The order of the low levels of BBe⁷⁺ at R = 1.5 bohr

Two electrons move in the continuum around fixed nuclei: B and Be are a distance R apart, where R = 1.5. In atomic units Ĥ = h₁ + h₂ + 1/r₁₂, with h = −∇²/2 − 5/r_B − 4/r_Be. Energies omit the nuclear repulsion, 20/1.5 ≈ 13.333. The point group is C∞v, of whose rotations about the z axis only multiples of 45° are used to sort the states. Levels are numbered 1¹Σ⁺, 2¹Σ⁺, … in each sector. How much of their order can be proved?

Bounds are rounded outwards (lower ones down, upper ones up). Gaps come from the printed numbers.

The states of h below −1.83 are counted by the eigenvalues above 1 of its Birman–Schwinger kernel. Expanding that in 1300 Sturmians, with a bound on the rest, shows that eigenvalue number 32 is at most 0.975, so there are only 31: 11×σ + 6×π + 3×δ + φ. Gaussian orbitals |i⟩ approximate those, and 4×σ + 2×π more allow for correlation. Bounds on their residuals prove h ≥ Σ eᵢ|i⟩⟨i| − 1.83(1 − P), where P projects on all 39. These are the main ones used below, with their radius about the centre of charge, their mean inverse distance from each kind of centre (which shows where they sit) and their e:

orbital | √⟨r²⟩ | ⟨1/r_B⟩ | ⟨1/r_Be⟩ | e
1σ | 0.740 | 4.99 | 0.67 | −15.205
2σ | 0.905 | 0.70 | 3.96 | −11.377
3σ | 0.857 | 1.37 | 1.26 | −6.312
1π | 1.09 | 1.18 | 0.80 | −5.798
4σ | 1.5 | 1.31 | 0.52 | −5.064

Without repulsion a configuration has its bare energy, the sum of its e. A state with an electron outside P is only known to lie above −15.205 − 1.83 = −17.035, a ceiling on every bound from these orbitals. Bazley's projection restores part of the repulsion: by Cauchy–Schwarz, 1/r₁₂ is at least the operator that is (Q r₁₂ Q)⁻¹ on a set Q of configurations and 0 elsewhere, so that replacement lowers every level. Here Q holds all 1521 products, and the true Ĥ in the same space gives upper bounds (19 s). Each gap is relative to the level's distance below the one-electron ion at −15.180.

level | leading configuration (uncertified) | its bare energy | lower | upper | gap
1¹Σ⁺ | (1σ)² 98% | −15.205 − 15.205 = −30.410 | −27.739 | −27.396 | 2.8%
1³Σ⁺ | 1σ 2σ over 99% | −15.205 − 11.377 = −26.582 | −25.894 | −25.863 | 0.29%
2¹Σ⁺ | 1σ 2σ 99% | −15.205 − 11.377 = −26.582 | −25.878 | −25.840 | 0.36%
3¹Σ⁺ | (2σ)² 97% | −11.377 − 11.377 = −22.754 | −20.626 | −20.425 | 3.8%
2³Σ⁺ | 1σ 3σ 98% | −15.205 − 6.312 = −21.517 | −20.461 | −20.408 | 1.0%
4¹Σ⁺ | 1σ 3σ 96% | −15.205 − 6.312 = −21.517 | −20.314 | −20.201 | 2.3%
1³Π | 1σ 1π 94% | −15.205 − 5.798 = −21.003 | −20.027 | −19.978 | 1.0%
1¹Π | 1σ 1π 90% | −15.205 − 5.798 = −21.003 | −19.972 | −19.905 | 1.4%
3³Σ⁺ | 1σ 4σ 89% | −15.205 − 5.064 = −20.269 | −19.303 | −19.251 | 1.3%
5¹Σ⁺ | 1σ 4σ 69% | −15.205 − 5.064 = −20.269 | −19.223 | −19.145 | 2.0%

The same calculation puts every other level at −18.941 or above, so exactly 5·1 + 1·2 + 3·3 + 1·6 = 22 states lie lower, counting each level's spin and spatial degeneracy. The proved order is 1¹Σ⁺ < {1³Σ⁺, 2¹Σ⁺} < {3¹Σ⁺, 2³Σ⁺} < 4¹Σ⁺ < 1³Π < 1¹Π < 3³Σ⁺ < 5¹Σ⁺, with overlapping enclosures in braces.

Separate Temple–Lehmann bounds with correlated Gaussians narrow 1¹Σ⁺ to [−27.412880, −27.412669], 1³Σ⁺ to [−25.8644790, −25.8644603] and 1³Π to [−19.98403, −19.98241].

Where one configuration makes up at least half of both a triplet and a singlet of the same symmetry, the best of these enclosures test Hund's rule. The means are those of the pure configuration in each spin:

configuration | levels | ⟨r₁₂⟩ | ⟨1/r₁₂⟩ | singlet − triplet | lower level
1σ 2σ | 1³Σ⁺, 2¹Σ⁺ | 1.52, 1.51 | 0.694, 0.709 | [−0.0135397, 0.0244790] | undecided
1σ 3σ | 2³Σ⁺, 4¹Σ⁺ | 1.07, 1.02 | 1.12, 1.37 | [0.094, 0.260] | triplet
1σ 1π | 1³Π, 1¹Π | 1.12, 1.07 | 1.08, 1.23 | [0.01041, 0.07903] | triplet
1σ 4σ | 3³Σ⁺, 5¹Σ⁺ | 1.14, 1.11 | 1.06, 1.27 | [0.028, 0.158] | triplet